49 spin-polarized electrons in a three-dimensional parabolic dot

N = 49 spin-polarized electrons have H = Σ½(pᵢ² + rᵢ²) + ΣV(rᵢⱼ) on ℝ³, in oscillator units, with V = 0.5/r for each of 1176 pair distances r. This is Hooke's atom with ω = 4 in atomic units. E is the ground-state energy.

Bounds are rounded outwards (lower ones down, upper ones up), and the constants in the tangent and Onsager bounds in the safe direction. Gaps come from the printed numbers.

Filling shells gives 1 × 1.5 + 3 × 2.5 + 6 × 3.5 + 10 × 4.5 + 15 × 5.5 + 14 × 6.5 = 248.5 for V = 0, of which 247 is internal. Keeping fractions x of the internal kinetic energy and y of the trap leaves 247√(xy).

Tangent: convexity in r² gives 1/r ≥ 3/(2 × 3.75) − r²/(2 × 3.75³). Over 1176 pairs that uses 49 × 0.5/3.75³ ≤ 0.46460 of the trap, so E ≥ 1.5 + 247√0.53540 + 882/3.75, at least 417.43.

Pairs: give them 0.02 of the kinetic energy and 0.47 of the trap, as 0.04p²/49 + 0.47r²/98 + 0.5/r each. Its levels are certified to be at least 0.2043 in odd states. So E ≥ 1.5 + 247√(0.98 × 0.53) + 1176 × 0.2043 ≥ 419.76. Giving them everything, as Hall and Post do, yields 359.47.

Onsager: centre a countercharge 49 on the centre of mass, ρ = 0, filling a ball of radius 3.6. Its potential is at least 73.5(1 − ρ²/38.88)/3.6, and its self-energy is 1440.6/3.6. Spreading each electron in a ball of radius 3.6/∛49 costs at most 0.9∛49/3.6. As field energy is positive, ΣV + 0.52513 × ½Σρᵢ² ≥ 0.5 × (600.250 − 44.827) up to rounding, so E ≥ 1.5 + 247√0.47487 + 277.711, at least 449.42.

From above, average the C(21, 14) determinants of least quanta at internal frequency Ω. By relative quanta q, with 1/r in units of √(Ω/2π):
q | pairs | ⟨1/r⟩ | product
1 | 75831/256 | 4/3 | 394.953
3 | 25865/64 | 1 | 404.141
5 | 39053/128 | 5/6 | 254.251
7 | 9009/64 | 35/48 | 102.642
9 | 7623/256 | 21/32 | 19.541
The sum is 1175.528, so the energy is 1.5 + 123.5(Ω + 1/Ω) + 234.484√Ω, and Ω = 0.68 gives E ≤ 460.46.

Relative to the shift 460.46 − 248.5, the gaps are 20% for the tangent, 19% for pairs and 5.2% for Onsager, so 449.42 ≤ E ≤ 460.46.

For other N:
N | free | tangent point | tangent bound | radius | Onsager | Ω | upper
24 | 97 | 3.2 | 142.21 | 3.1 | 148.86 | 0.76 | 153.26
48 | 242 | 3.75 | 404.62 | 3.6 | 435.28 | 0.68 | 446.05
50 | 255 | 3.75 | 430.34 | 3.65 | 463.71 | 0.68 | 475.02
98 | 623 | 4.4 | 1216.73 | 4.25 | 1344.33 | 0.6 | 1371.18